Laser alignment of cyclobutanone at 30 GW/cm²

Treat cyclobutanone (SMILES O=C1CCC1) as a rigid rotor with polarizabilities 8.42, 7.82 and 5.99 Å³ along its principal axes of inertia a, b and c (B3LYP/def2-SVPD), in a linearly polarized, nonresonant laser. With no angular momentum about the polarization, a state is a function of the polarization's direction n = (x, y, z) in that frame. In GHz, with L = −i n×∇ on the unit sphere, rounded rotational constants, a coupling of 0.3163 per Å³·GW/cm² and an isotropic shift dropped,

H = 10.8 L_x² + 4.78 L_y² + 3.54 L_z² − 23.1x² − 17.4y².

Ignoring nuclear spin, bound the ground level E, the distance δ to the lowest level that is odd under n → −n, and the alignment ⟨x²⟩. All claims are about this model, not about experiment.

Bounds, including derived ones, are rounded outwards (lower ones down, upper ones up). Percentages come from the printed numbers.

Write X = x², Y = y² and Z = z², so that X + Y + Z = 1. Since ‖(iL_x − w·yz)ψ‖² ≥ 0, L_x² ≥ w(Z − Y) − w²YZ for any real w, and cyclically for the other axes. The choices w = (−0.505, 1.3, −0.795) give

10.8 L_x² ≥ −5.454(Z − Y) − 2.75427YZ,
4.78 L_y² ≥ 6.214(X − Z) − 8.0782ZX,
3.54 L_z² ≥ −2.8143(Y − X) − 2.2373685XY,

so H ≥ U ≈ −14.0717X − 14.7603Y − 11.668Z − 2.7543YZ − 8.0782ZX − 2.2374XY. A quadratic on a triangle is lowest at a corner, or at a stationary point of an edge or of the inside. The corners give −14.0717, −14.7603 and −11.6680, and the stationary points −15.0682 at (0.649, 0, 0.351), −15.0283 at (0.346, 0.654, 0) and −15.1072 at (0.495, 0.289, 0.216). Hence E ≥ −15.108, where the potential alone gives −23.1.

The table shows what each square is worth, with the other w's optimized again. If the w's add to zero, U is the local energy of the exponential of a quadratic form, as in Barta's method. Slack is the distance to the best upper bound below, −14.535278, relative to the zero-point energy 8.56.

choice | bound | slack
all three free | −15.108 | 6.7%
sum zero: (−0.505, 1.3, −0.795) | −15.108 | 6.7%
without 10.8 L_x² | −16.53 | 23%
without 4.78 L_y² | −17.09 | 30%
without 3.54 L_z² | −16.13 | 19%

Here the third free parameter gains almost nothing over Barta's form.

From above, a constant has energy −40.5/3, so E ≤ −13.500, too high by 12% of the zero-point energy. To converge, keep the spherical harmonics of one parity up to degree J (Ritz's upper bound), and among the rest replace the potential by −23.1. That lowers H and leaves only degree J + 2 coupled, while higher degrees lie above 3.54(J + 4)(J + 5) − 23.1.

J (even, odd) | E | odd level | δ | time
0, 1 | [−15.0, −13.5] | [−9.51, −9.01] | [3.9, 6.0] | 10 ms
2, 3 | [−14.5362, −14.5275] | [−9.4220, −9.4205] | [5.105, 5.116] | 10 ms
4, 5 | [−14.535290, −14.535278] | [−9.42187584, −9.42187489] | [5.11340, 5.11342] | 20 ms

This passes the three squares at J = 0. Without the laser δ would be 8.32, so it is now 0.61 of that. E is concave in the coefficient 23.1 of −x², with slope −⟨x²⟩. It is at least −14.44787 at 22.9 and −14.62306 at 23.3, and at most −14.53527 midway. So (−14.44787 + 14.53527)/0.2 ≤ ⟨x²⟩ ≤ (−14.53527 + 14.62306)/0.2, and the a axis of cyclobutanone has 0.4370 ≤ ⟨x²⟩ ≤ 0.4390. The last Ritz state has means (0.438, 0.311, 0.251) for (X, Y, Z), uncertified.

Gaps and ratios use the printed bounds unless stated. Intermediate decimals and uncertified values are each rounded from full precision.